Charge transfer with three strictly correlated electrons on 5 sites of a Lieb lattice

A finite lattice model has three electrons, at most two per site. The sites are A (2,0), B (0,1), C (1,1), D (2,1), E (2,2):

      A
  B C D
      E

The screened pair energy 100 exp(−r/5)/r is rounded to w = 82, 53, 34, 29 at squared distances r² = 1, 2, 4, 5. A pair on one site has w = 160. For 0 ≤ x ≤ 1 the mean occupations are ρ = A x, B 1.1 − x, C 0.3, D 0.7, E 0.9. A plan is a mixture of configurations (lists of occupied sites) with these means, and V(x) is the least mean repulsion of any plan.

The pair energies are
    A   B   C   D   E
A 160  29  53  82  34
B     160  82  34  29
C         160  82  53
D             160  82
E                 160

Lower bounds. For a potential u on the sites, let c be the least of repulsion minus summed u over the 30 configurations. Averaging over a plan gives V(x) ≥ c + Σ u_i ρ_i(x), a line of slope u_A − u_B. Each u below is optimal at the stated x, and a configuration that attains c is in brackets.
1. At x = 0, u = (0, 102, 72, 53, 19) has c = 92 − 121 = −29 (ABE) and Σuρ = 188 − 102x, so V ≥ 159 − 102x.
2. At x = 1, u = (53, 0, 53, 111, 53) has c = 145 − 164 = −19 (ABD) and Σuρ = 141.3 + 53x, so V ≥ 122.3 + 53x.
3. Lines 1 and 2 cross at x ≈ 0.24, where u = (0, 24, 72, 53, 19) has c = 92 − 43 = 49 (ABE) and Σuρ = 102.2 − 24x, so V ≥ 151.2 − 24x.
4. Lines 2 and 3 cross at x ≈ 0.38, where u = (0, 5, 53, 53, 0) has c = 145 − 58 = 87 (ABD) and Σuρ = 58.5 − 5x, so V ≥ 145.5 − 5x.

Upper bounds. At both ends, and wherever the highest line changes, a plan attains it:
x = 0: 0.6 BDE + 0.3 BCE + 0.1 BBD costs 0.6·145 + 0.3·164 + 0.1·228 = 159.
Lines 1 and 3, x = 7.8/78 = 0.1: 0.6 BDE + 0.2 BCE + 0.1 ABE + 0.1 BCD costs 0.6·145 + 0.2·164 + 0.1·92 + 0.1·198 = 148.8.
Lines 3 and 4, x = 5.7/19 = 0.3: 0.6 BDE + 0.2 ACE + 0.1 ABE + 0.1 BCD costs 0.6·145 + 0.2·140 + 0.1·92 + 0.1·198 = 144.
Lines 4 and 2, x = 23.2/58 = 0.4: 0.6 BDE + 0.3 ACE + 0.1 ABD costs 0.6·145 + 0.3·140 + 0.1·145 = 143.5.
x = 1: 0.6 ADE + 0.3 ACE + 0.1 ABD costs 0.6·198 + 0.3·140 + 0.1·145 = 175.3.
Mixing neighbouring plans attains it in between, so V is exact throughout. Its greatest sag below its end-to-end chord is 22.02, and relative to that the largest gap was 48% with 2 lines and 6.5% with 3.

At a kink two potentials are optimal, so their difference stops a combination of counts n from fluctuating:
x | slope | in every optimal plan
0.1 | −102 → −24 | n(B) = 1
0.3 | −24 → −5 | n(AD) = 1
0.4 | −5 → 53 | 5n(D) − 53n(C) − 58n(B) = −53, and also n(BC) = 1
For any bias b between −102 and −24, V(x) − bx is least at x = 0.1.